Ground-state bootstrap of two planar rotors with dipole-like coupling

The angles φⱼ have period 2π, and nⱼ = −i ∂/∂φⱼ has no cut-off. H = n₁² + n₂² + V, with
  V = −2 cos 2φ₁ − 4.5 cos(φ₁ + φ₂) − 1.5 cos(φ₁ − φ₂) − 2 cos 2φ₂ + 2 cos 3φ₁ + 2 cos 3φ₂.
Bound the ground energy E₀ on both sides.

Bounds are rounded outwards (lower ones down, upper ones up). Gaps come from the printed numbers.

The ground state is invariant under (φ₁, φ₂) → (−φ₁, −φ₂) and (φ₁, φ₂) → (φ₂, φ₁). For an angle θ, write i[H, θ] = 2κm with [θ, m] = i, and V′ = i[m, V]. The stationarity of m sin tθ is the recursion 2κt⟨m cos tθ m⟩ = ⟨V′ sin tθ⟩ − ½κt³⟨cos tθ⟩. For instance, at t = 1:
  θ = 3φ₁: κ = 9, m = (1/3)n₁, V′ = (8 sin 2φ₁ + 9 sin(φ₁ + φ₂) + 3 sin(φ₁ − φ₂) − 12 sin 3φ₁)/6
    ⟨m cos θ m⟩ = (−12 + 8⟨cos φ₁⟩ − 54⟨cos 3φ₁⟩ + 3⟨cos(2φ₁ + φ₂)⟩ + 9⟨cos(2φ₁ − φ₂)⟩ − 8⟨cos 5φ₁⟩ − 9⟨cos(4φ₁ + φ₂)⟩ − 3⟨cos(4φ₁ − φ₂)⟩ + 12⟨cos 6φ₁⟩)/216
  θ = 2φ₁: κ = 4, m = 0.5n₁, V′ = 2 sin 2φ₁ + 2.25 sin(φ₁ + φ₂) + 0.75 sin(φ₁ − φ₂) − 3 sin 3φ₁
    ⟨m cos θ m⟩ = (8 − 12⟨cos φ₁⟩ − 16⟨cos 2φ₁⟩ + 3⟨cos(φ₁ + φ₂)⟩ + 9⟨cos(φ₁ − φ₂)⟩ − 8⟨cos 4φ₁⟩ − 9⟨cos(3φ₁ + φ₂)⟩ − 3⟨cos(3φ₁ − φ₂)⟩ + 12⟨cos 5φ₁⟩)/64
  θ = φ₁ + φ₂: κ = 2, m = 0.5n₁ + 0.5n₂, V′ = 2 sin 2φ₁ + 4.5 sin(φ₁ + φ₂) + 2 sin 2φ₂ − 3 sin 3φ₁ − 3 sin 3φ₂
    ⟨m cos θ m⟩ = (9 − 4⟨cos(φ₁ + φ₂)⟩ + 8⟨cos(φ₁ − φ₂)⟩ − 6⟨cos(2φ₁ − φ₂)⟩ − 6⟨cos(φ₁ − 2φ₂)⟩ − 4⟨cos(3φ₁ + φ₂)⟩ − 9⟨cos(2φ₁ + 2φ₂)⟩ − 4⟨cos(φ₁ + 3φ₂)⟩ + 6⟨cos(4φ₁ + φ₂)⟩ + 6⟨cos(φ₁ + 4φ₂)⟩)/16

For a real periodic F, H is the local energy ε = (H exp F)/exp F plus a positive form in the operators ∂ⱼ − ∂ⱼF. Take
  F = 0.1 cos 2φ₁ + 1.3 cos(φ₁ + φ₂) + 1.1 cos(φ₁ − φ₂) + 0.1 cos 2φ₂ − 0.1 cos 3φ₁ − 0.1 cos 3φ₂
  ∂₁F = −0.2 sin 2φ₁ − 1.3 sin(φ₁ + φ₂) − 1.1 sin(φ₁ − φ₂) + 0.3 sin 3φ₁
  ∂₂F = −1.3 sin(φ₁ + φ₂) + 1.1 sin(φ₁ − φ₂) − 0.2 sin 2φ₂ + 0.3 sin 3φ₂
  ε = −3.03 + 0.06 cos φ₁ + 0.06 cos φ₂ − 1.6 cos 2φ₁ − 2.34 cos(φ₁ + φ₂) + 0.18 cos(φ₁ − φ₂) − 1.6 cos 2φ₂ + 1.1 cos 3φ₁ + 0.33 cos(2φ₁ + φ₂) + 0.39 cos(2φ₁ − φ₂) + 0.33 cos(φ₁ + 2φ₂) + 0.39 cos(φ₁ − 2φ₂) + 1.1 cos 3φ₂ + 0.02 cos 4φ₁ + 0.26 cos(3φ₁ + φ₂) + 0.22 cos(3φ₁ − φ₂) + 1.69 cos(2φ₁ + 2φ₂) + 1.21 cos(2φ₁ − 2φ₂) + 0.26 cos(φ₁ + 3φ₂) + 0.22 cos(φ₁ − 3φ₂) + 0.02 cos 4φ₂ − 0.06 cos 5φ₁ − 0.39 cos(4φ₁ + φ₂) − 0.33 cos(4φ₁ − φ₂) − 0.39 cos(φ₁ + 4φ₂) − 0.33 cos(φ₁ − 4φ₂) − 0.06 cos 5φ₂ + 0.045 cos 6φ₁ + 0.045 cos 6φ₂
A sum of squares proves ε ≥ −7.42, so E₀ ≥ −7.42.

At level L, an operator O combines products of up to L of V's exponentials, and of up to L − 1 with one nⱼ. Every state has ⟨O†O⟩ ≥ 0, and the ground state is stationary and has ⟨O†[H, O]⟩ ≥ 0 too. The least and greatest ⟨H⟩ that they allow bound E₀, by exactly checked semidefinite duals. The gap is from the lower bound to the best trial energy, relative to the energy gained from V, −E₀ ≈ 6.89.

L | operators | lower, from ⟨O†O⟩ alone | lower | upper | gap | seconds
1 | 15 | −7.85 | −7.60 | none | 0.10 | 0.1
2 | 95 | −6.889431 | −6.8894136 | −2.47 | 7.4×10⁻⁷ | 3

Trial states give E₀ ≤ −6.874 (a product state) and E₀ ≤ −6.8894085 (all |nⱼ| ≤ 15).

The constraints bound other means too. The last two columns are uncertified.

mean of | certified at level 2, with ⟨H⟩ ≤ the trial energy | an optimum of ⟨O†O⟩ ≥ 0 at level 1 | product state
cos(φ₁ − φ₂) | [0.83771, 0.83774] | 0.82 | 0.85
cos(φ₁ + φ₂) | [0.85720, 0.85722] | 0.85 | 0.85
cos 2φ₁ | [0.72195, 0.72198] | 0.70 | 0.72
cos 3φ₁ | [−0.48948, −0.48946] | −0.58 | −0.49
n₁² | [1.53514, 1.53522] | 1.17 | 1.54
n₁n₂ | [0.10622, 0.10627] | 0.11 | 0 within 10⁻⁴

Second-order perturbation theory gives −7.069, which is provably too low. The harmonic approximation min V + ½Σω, with min V ≈ −14 and ω ≈ 7.62, 8.37, gives −6.005, which is provably too high.